The hyperfine ground state of a donor with 77 nuclei

A spin 1/2, S₁, has H = Σ A S₁·I (model values, MHz) with 1 × ²⁰⁹Bi (I = 9/2, A = 6), 4 × ²⁹Si (I = 1/2, A = 4), 24 × ²⁹Si (I = 1/2, A = 3), 24 × ²⁹Si (I = 1/2, A = 2) and 24 × ²⁹Si (I = 1/2, A = 1). Bound the lowest energy E₀.

Bounds are rounded outwards (lower ones down, upper ones up), term by term in the sums for δ. Errors come from the printed bounds.

E₀ is at least the sum of the minima of H's parts, and for spins a ≤ b a dot product lies between −a(b+1) and ab. Nucleus by nucleus, E₀ ≥ −6×(1/2)×(9/2 + 1) − 4×4×(1/2)×(1/2 + 1) − 24×3×(1/2)×(1/2 + 1) − 24×2×(1/2)×(1/2 + 1) − 24×1×(1/2)×(1/2 + 1) = −136.5.

Call the groups' total spins S₂ to S₆. A star of bonds has no sign problem, so by Perron–Frobenius the ground state has each at its largest size, K = 9/2 for S₂, 4×1/2 = 2 for S₃, 24×1/2 = 12 for S₄, 24×1/2 = 12 for S₅ and 24×1/2 = 12 for S₆. Lieb–Mattis gives its total spin, S = |9/2 + 2 + 12 + 12 + 12 − 1/2| = 42. The collinear state gives E₀ ≤ −(1/2)×(6×9/2 + 4×2 + 3×12 + 2×12 + 1×12) = −53.5, and group by group E₀ ≥ −6×(1/2)×(9/2 + 1) − 4×(1/2)×(2 + 1) − 3×(1/2)×(12 + 1) − 2×(1/2)×(12 + 1) − 1×(1/2)×(12 + 1) = −61.5.

Slice the couplings into nested layers, each with one coupling to a sum of spins S(…):
  2 S₁·S₂ ≥ −2×(1/2)×(9/2 + 1) = −5.5
  S₁·S(2,3) ≥ −1×(1/2)×(13/2 + 1) = −3.75
  S₁·S(2,3,4) ≥ −1×(1/2)×(37/2 + 1) = −9.75
  S₁·S(2,3,4,5) ≥ −1×(1/2)×(61/2 + 1) = −15.75
  S₁·S(2…6) ≥ −1×(1/2)×(85/2 + 1) = −21.75
So E₀ ≥ −56.5.

For spin 1/2 and A > 0 the ground state has every group up and the central spin down, mixed with single flip-flops. Its energy is −ΣAK/2 − δ, where the secular equation reads δ = Σ A²K/(2ΣAK + 2δ − A). Here 2ΣAK = 214 and A²K = 6²×9/2 = 162, 4²×2 = 32, 3²×12 = 108, 2²×12 = 48, 1²×12 = 12. The right side falls with δ, so upper and lower bounds alternate, starting from half the largest A:
  δ ≤ 3 gives δ ≥ 162/214 + 32/216 + 108/217 + 48/218 + 12/219 ≥ 0.757 + 0.148 + 0.497 + 0.22 + 0.054 = 1.676
  δ ≥ 1.676 gives δ ≤ 162/211.352 + 32/213.352 + 108/214.352 + 48/215.352 + 12/216.352 ≤ 0.767 + 0.15 + 0.504 + 0.223 + 0.056 = 1.7
  δ ≤ 1.7 gives δ ≥ 162/211.4 + 32/213.4 + 108/214.4 + 48/215.4 + 12/216.4 ≥ 0.7663 + 0.1499 + 0.5037 + 0.2228 + 0.0554 = 1.6981
  δ ≥ 1.6981 gives δ ≤ 162/211.3962 + 32/213.3962 + 108/214.3962 + 48/215.3962 + 12/216.3962 ≤ 0.7664 + 0.15 + 0.5038 + 0.2229 + 0.0555 = 1.6986
So E₀ ≥ −(214/4 + 1.6986) = −55.1986, and E₀ ≤ −55.1981.

From above, couple spins of sizes a and b to c (a ⊗ b → c), step by step. In a coupled state Sᵢ acts as gᵢS(X) (projection theorem), with g = 1 at first. Joining X to Y adds the energy G times the product S(X)·S(Y), where G = Σ A gᵢgⱼ over the bonds between them:
  Align S(2,3,4,5) to 61/2: g = 4/61 for spin 2, 9/61 for spin 9/2 and 24/61 for spin 12.
  S₁ with S(2,3,4,5), 1/2 ⊗ 61/2 → 30: product (930 − 0.75 − 960.75)/2 = −15.75, G = 6×(9/61) + 4×(4/61) + 3×(24/61) + 2×(24/61) = 190/61, energy −5985/122; g scales by (0.75 − 15.75)/930 = −1/62 and 63/62.
  S(1…5) with S₆, 30 ⊗ 12 → 42: product (1806 − 930 − 156)/2 = 360, G = 1×(−1/62) = −1/62, energy −180/31.
So E₀ ≤ −5985/122 − 180/31 < −54.863, with S = 42.

Diagonalizing 6 states certifies −55.19833 ≤ E₀ ≤ −55.19832 MHz. Measured from the upper end, and relative to the 1.69832 that it gains below the collinear state, the errors are 4787% for nuclei, 371% for groups, 77% for layers, 0.016% for δ's lower bound on E₀ and 20% for the coupled state. At total Sᶻ = 42, ⟨Sᶻ⟩ ≈ −0.484 for S₁, 4.493 for S₂, 1.999 for S₃, 11.995 for S₄, 11.998 for S₅ and 11.999 for S₆.